Cutting picene into fragments: lower bounds in the extended Hubbard model

The molecule is C₂₂H₁₄, with the SMILES c1ccc2c(c1)ccc1c2ccc2c3ccccc3ccc21. Its 22 carbons, numbered in that order, have one π orbital each, and the 26 bonds are 1–2–3–4–5–6, 7–8–…–22, 1–6, 4–10, 5–7, 9–22, 13–22 and 14–19. The Hamiltonian is H = −t Σ hᵢⱼ + U Σ nᵢ↑nᵢ↓ + V Σ (nᵢ − 1)(nⱼ − 1), where hᵢⱼ = Σσ (c†ᵢσ cⱼσ + h.c.) hops along a bond. Here t = 1, U = 12 and V = 1.5 on the bonds, so energies are in units of t.

We bound E₀, the lowest energy of this finite lattice model with 22 π electrons, using interacting pieces of at most six atoms.

Bounds are rounded outwards (lower ones down, upper ones up). Gaps and percentages come from the printed numbers.

From above, the best determinant found, which breaks spin symmetry with |n↑ − n↓| up to 0.96, gives −4.879 and a matrix-product state of bond dimension 300 gives E₀ ≤ −6.333, with a hopping energy of −12.3. For a lower bound, put xᵢ = nᵢ − 1 and qᵢ = xᵢ²/2. Since Σxᵢ = 0, the on-site terms equal 12Σqᵢ. If H is cut into pieces, E₀ is at least the sum of their lowest eigenvalues, each taken over all electron numbers N and spins S (Anderson's bound).

Start with the stars (an atom and its neighbours). Each term is shared equally among those of the 22 pieces that contain it. Like pieces share a row.

piece | how many | N, S | energy ≥
−(1/2)(h₁₂ + h₂₃) + 4(q₁ + q₂ + q₃) + (3/4)(x₁x₂ + x₂x₃) | 4 | 3, 1/2 | −0.4216
−(1/2)(h₁₆ + h₅₆) + 4(q₁ + q₆) + 3q₅ + (3/4)(x₁x₆ + x₅x₆) | 10 | 3, 1/2 | −0.4544
−(1/2)(h₃₄ + h₄₅ + h₄,₁₀) + 4q₃ + 3(q₄ + q₅ + q₁₀) + (3/4)(x₃x₄ + x₄x₅ + x₄x₁₀) | 6 | 4, 1 | −0.7026
−(1/2)(h₄₅ + h₅₆ + h₅₇) + 3(q₄ + q₅) + 4(q₆ + q₇) + (3/4)(x₄x₅ + x₅x₆ + x₅x₇) | 2 | 4, 1 | −0.6680

So E₀ ≥ −4×0.4216 − 10×0.4544 − 6×0.7026 − 2×0.6680 = −11.7820. The pieces' ground states disagree: ⟨h₃₄⟩ is 0.68 in {3, 4, 5, 10} but 0.93 in {2, 3, 4} (the symmetry-averaged trial state has 0.46), and ⟨q₄⟩ is 0.039 in {2, 3, 4} but 0.098 in {3, 4, 5, 10} (the trial state has 0.030). Moving a little of a term to the piece where it contributes the higher energy raises the sum.

The next table tunes the shares, then adds a free-electron piece that spans the whole graph (its minimum is −Σ|one-electron levels|), and then lets overlapping pieces trade terms Sᵢ·Sⱼ, xᵢxⱼ and longer hops that cancel in the sum.

pieces | how many | atoms in each | equal | tuned | free piece | trades | gap/hopping energy | seconds
bonds | 26 | 2 | −23.68 | −23.26 | −20.98 | −20.98 | 119% | 3.1
stars | 22 | 3–4 | −11.79 | −8.11 | −8.11 | −8.07 | 14% | 7.2
connected triples | 38 | 3 | −13.37 | −10.07 | −10.07 | −10.04 | 30% | 14
hexagons | 5 | 6 | −9.38 | −9.19 | −9.19 | −9.19 | 23% | 8.0
connected sets of four | 65 | 4 | −12.66 | −7.71 | −7.71 | −7.46 | 9.2% | 78
bonds with all their neighbours | 26 | 4–6 | −10.86 | −7.30 | −7.30 | −7.08 | 6.1% | 60

For the bonds with all their neighbours, the three steps remove 79%, 0% and 5% of the equal shares' gap. The stars end above the hexagons, although the latter have up to six atoms.

Here is a whole certificate on the stars, with the shares from the column “tuned” rounded. Copies are images under the twofold symmetry of H. A piece's slack is its mean in the symmetry-averaged trial state less its bound.

piece | copies | N, S | energy ≥ | slack
−0.5h₁₂ − 0.6h₂₃ − 0.1q₁ + 10.9q₂ + 1.5q₃ + 0.9x₁x₂ + 0.8x₂x₃ | 2 | 2, 0 or 4, 0 | −0.385 | 0.071
−0.5h₁₂ − 0.6h₁₆ + 11q₁ − 0.1q₂ + 1.7q₆ + 0.6(x₁x₂ + x₁x₆) | 2 | 2, 0 or 4, 0 | −0.360 | 0.064
−0.4(h₁₆ + h₅₆) + 1.1q₁ − 0.1q₅ + 8.6q₆ + 0.9x₁x₆ + 0.6x₅x₆ | 2 | 2, 0 or 4, 0 | −0.267 | 0.055
−0.4(h₂₃ + h₃₄) + 1.2q₂ + 8.9q₃ − 0.1q₄ + 0.7x₂x₃ + 0.4x₃x₄ | 2 | 2, 0 or 4, 0 | −0.245 | 0.051
−0.6h₃₄ − 0.5(h₄₅ + h₄,₁₀) + 1.6q₃ + 11.8q₄ + 0.2q₅ + 0.4q₁₀ + 1.1(x₃x₄ + x₄x₅) + 0.8x₄x₁₀ | 2 | 4, 1 | −0.481 | 0.128
−0.5h₄₅ − 0.6(h₅₆ + h₅₇) − 0.1q₄ + 12q₅ + 1.7q₆ + 1.4q₇ + 0.4x₄x₅ + 0.9x₅x₆ + 1.1x₅x₇ | 2 | 3, 1/2 or 5, 1/2 | −0.498 | 0.130
−0.5(h₄,₁₀ + h₉,₁₀ + h₁₀,₁₁) + 0.4(q₄ + q₉) + 11.3q₁₀ + 1.3q₁₁ + 0.7(x₄x₁₀ + x₉x₁₀) + 1.3x₁₀x₁₁ | 2 | 4, 1 | −0.434 | 0.119
−0.4h₅₇ − 0.5h₇₈ − 0.1q₅ + 9q₇ + 1.3q₈ + 0.4x₅x₇ + 0.9x₇x₈ | 2 | 2, 0 or 4, 0 | −0.330 | 0.079
−0.5(h₇₈ + h₈₉) + 1.6q₇ + 9.4q₈ − 0.1q₉ + 0.6x₇x₈ + 0.1x₈x₉ | 2 | 3, 1/2 | −0.328 | 0.062
−0.5(h₈₉ + h₉,₁₀ + h₉,₂₂) + 1.3q₈ + 11.3q₉ + 0.4(q₁₀ + q₂₂) + 1.4x₈x₉ + 0.8x₉x₁₀ + 0.75x₉x₂₂ | 2 | 4, 1 | −0.441 | 0.121
−0.5(h₁₀,₁₁ + h₁₁,₁₂) − 0.1q₁₀ + 9.3q₁₁ + 1.4q₁₂ + 0.2x₁₀x₁₁ + 0.75x₁₁x₁₂ | 2 | 3, 1/2 | −0.346 | 0.068

So E₀ ≥ −2×0.385 − 2×0.360 − 2×0.267 − 2×0.245 − 2×0.481 − 2×0.498 − 2×0.434 − 2×0.330 − 2×0.328 − 2×0.441 − 2×0.346 = −8.230. The slacks of all copies add up to 1.896, which is this certificate's gap up to rounding, and 14% of that lies in the piece on {4, 5, 6, 7} and its image. The best entry in the table of all the cuts gives −7.08 ≤ E₀ ≤ −6.333.